Bounds on ground-state correlations in the t–J model on a chain with four-rings and four sites per cell at n = 7/8

Spin-½ electrons move on an infinite one-dimensional lattice with sites A, B, C and D in each cell, and the operators c are projected so that no site is doubly occupied. Each cell's bonds, with the far end's cell offset in brackets, are of three types:
  α: A–B, A–D, B–C, C–D
  β: B–B(1), D–D(1)
  γ: B–D(1)
Coordination numbers are 2 for A and C, and 5 for B and D.

  H = Σ_bonds [−t T_ij + J(S_i·S_j − (1/4) n_i n_j)],

with T_ij = Σ_σ (c†_iσ c_jσ + h.c.), n_i = n_i↑ + n_i↓ and S_i the spin at i. Here t = 1 and J = 2. There are n = 7/8 electrons per site, or 7/2 per cell, and e is the ground-state energy per site. What can be proved about ⟨n(A0) n(B0)⟩ and ⟨S(B0)·S(D1)⟩ and about other local means, in any ground state averaged over the translations and point symmetries of H? Sites are named by position, so B1 is site B of cell 1.

Bounds and proved ranges are rounded outwards (lower ends down, upper ends up), and a tiny safety margin can shift even round values. Percentages and ratios come from the printed numbers.

Averaging also over spin rotations changes none of the means bounded here. The state's expectation values (moments) have the given density, and obey four more kinds of constraint. Minimizing and maximizing a mean over all symmetric moments that do so is a semidefinite program, whose dual certifies the range.

Positivity: ⟨O†O⟩ ≥ 0 for every O on one bond, and for all linear combinations of the following. Operators are taken from windows: those of radius 0 to 5, counted in bonds, around the site B0 hold 1, 6, 14, 22, 30 and 38 sites. The largest supplies c_i. That of radius 1 supplies S_i; n_i; c†_i c_j; c_i c_j; ñ_i c_j; S_i c_j; S_i S_j. Here a pair i, j is a bond; ñ_i = n_i − 2/3. Adjoints and all spin components are included. Positivity is also imposed for all O on the sites A0 B0 C0 D0 D1. These involve 683 moments and give e ≥ −2.009.

Energy: a ground state lies below every trial state. Uncorrelated sites, filled at random, have energy −343/512. A Fermi sea with one fixed spin direction on each site in a quadrupled cell (a net spin of 0.06 per site, densities that differ by up to 0.90 on equivalent sites) gives e ≤ −1.562. Matrix-product states of bond dimension 16 and 40 give e ≤ −1.867 and −1.872. Large domains of trial states with densities 1/2 and 1 give e ≤ −1.875. So the moments' energy is held below −1.875.

Stationarity: ⟨[H, O]⟩ = 0 for every number-conserving O. A search among O of low degree gave 13 independent equations with no new moments, raising the bound to −2.006. Of two simple examples, the one most violated without stationarity follows. We write S_ij = ½ c†_i σ c_j + h.c. (σ being the Pauli matrices).
O = Σ_σ c†_iσ c_jσ − h.c., with i = B1, j = A1, gives after merging equivalent terms
  −2⟨n(A1)⟩ + 2⟨n(B1)⟩ − ⟨T(A1,C1)⟩ + ⟨T(B1,D1)⟩ − ⟨T(A1,B2)⟩ − 2⟨T(A1,D2)⟩ − 0.5⟨n(A1) T(B1,C1)⟩ + 0.5⟨n(B1) T(A1,C1)⟩ + 2⟨S(A1)·S(B1,C1)⟩ − 2⟨S(B1)·S(A1,C1)⟩ − 0.5⟨n(A1) T(B1,D1)⟩ + 0.5⟨n(B1) T(A1,D1)⟩ + 2⟨S(A1)·S(B1,D1)⟩ − 2⟨S(B1)·S(A1,D1)⟩ + 0.5⟨n(B1) T(A1,B2)⟩ − 0.5⟨n(B2) T(A1,B1)⟩ − 2⟨S(B1)·S(A1,B2)⟩ + 2⟨S(B2)·S(A1,B1)⟩ + 0.5⟨n(B1) T(A1,D2)⟩ − 0.5⟨n(D2) T(A1,B1)⟩ − 2⟨S(B1)·S(A1,D2)⟩ + 2⟨S(D2)·S(A1,B1)⟩ − 0.5⟨n(B0) T(A1,B1)⟩ + 0.5⟨n(B1) T(B0,A1)⟩ + 2⟨S(B0)·S(A1,B1)⟩ − 2⟨S(B1)·S(B0,A1)⟩ = 0.
Without stationarity, the moments found at the lowest and highest ⟨n(A0) n(B0)⟩ make it −0.24 and 0.00001.

Stability: the state is a ground state of H − μN for some chemical potential μ, so ⟨O†[H − μN, O]⟩ ≥ 0. This is imposed for linear combinations of one-site operators from the window of radius 1. Since μ is unknown, they have to conserve N. For Hermitian O it is the sum rule ⟨[O, [H, O]]⟩ ≥ 0:
  O = n(A0) gives 2⟨T(A0,B0)⟩ ≥ 0;
  O = Sᶻ(A0) gives 0.5⟨T(A0,B0)⟩ − (8/3)⟨S(A0)·S(B0)⟩ ≥ 0.

The table has the proved ranges as constraints are added, and then as some are weakened again.
constraints | ⟨n(A0) n(B0)⟩ | ⟨S(B0)·S(D1)⟩ | seconds
single bonds and energy | 0.749 to 0.876 | −0.750 to 0.250 | <0.1
positivity and energy | 0.749 to 0.876 | −0.524 to 0.024 | 4
+ stationarity | 0.749 to 0.876 | −0.522 to 0.021 | 4
+ stability | 0.749 to 0.876 | −0.522 to 0.021 | 4
all four, with the mean-field ceiling −1.562 | 0.749 to 0.876 | −0.676 to 0.220 | 3
no energy ceiling | 0.749 to 0.876 | −0.743 to 0.249 | 3
no energy ceiling and no stability | 0.749 to 0.876 | −0.743 to 0.250 | 3
For ⟨n(A0) n(B0)⟩, none of these changes makes a difference. For ⟨S(B0)·S(D1)⟩, stationarity narrows the range hardly at all. With no ceiling it is 1.8 times as wide.

With all constraints, the proved ranges are these, beside uncertified values.
mean | bonds apart | proved range | best trial state | mean field
⟨n(B0)⟩ | 0 | 0.800 to 0.999 | 0.906 | 0.975
⟨n(A0)⟩ | 0 | 0.751 to 0.950 | 0.844 | 0.775
⟨T(B0,D1)⟩ | 1 | −0.198 to 0.340 | 0.080 | 0.000
⟨T(B0,B1)⟩ | 1 | −0.097 to 0.357 | 0.053 | 0.000
⟨T(A0,B0)⟩ | 1 | −0.001 to 0.217 | 0.128 | 0.100
⟨T(B0,D2)⟩ | 2 | −0.491 to 0.455 | −0.002 | 0.000
⟨S(B0)·S(D1)⟩ | 1 | −0.522 to 0.021 | −0.222 | −0.238
⟨S(B0)·S(B1)⟩ | 1 | −0.434 to −0.082 | −0.203 | −0.238
⟨S(A0)·S(B0)⟩ | 1 | −0.418 to −0.198 | −0.335 | −0.184
⟨S(B0)·S(D0)⟩ | 2 | −0.048 to 0.250 | 0.159 | 0.238
⟨S(A0)·S(B1)⟩ | 2 | −0.169 to 0.250 | 0.130 | 0.175
⟨S(A0)·S(C0)⟩ | 2 | −0.153 to 0.231 | 0.171 | 0.188
⟨n(A0) n(B0)⟩ | 1 | 0.749 to 0.876 | 0.796 | 0.763
⟨n(B0) n(D1)⟩ | 1 | 0.626 to 0.997 | 0.846 | 0.950
⟨n(B0) n(B1)⟩ | 1 | 0.615 to 0.997 | 0.847 | 0.950
⟨n(A0) n(D1)⟩ | 2 | 0.749 to 0.876 | 0.807 | 0.750

The sign of the spin correlation is antiferromagnetic for ⟨S(B0)·S(B1)⟩ and ⟨S(A0)·S(B0)⟩, and left open for ⟨S(B0)·S(D1)⟩, ⟨S(B0)·S(D0)⟩, ⟨S(A0)·S(B1)⟩ and ⟨S(A0)·S(C0)⟩. The ranges exclude the mean-field value of ⟨S(A0)·S(B0)⟩. The energy itself is known to 11% of the 1.205 gained over the uncorrelated sites: −2.006 ≤ e ≤ −1.875.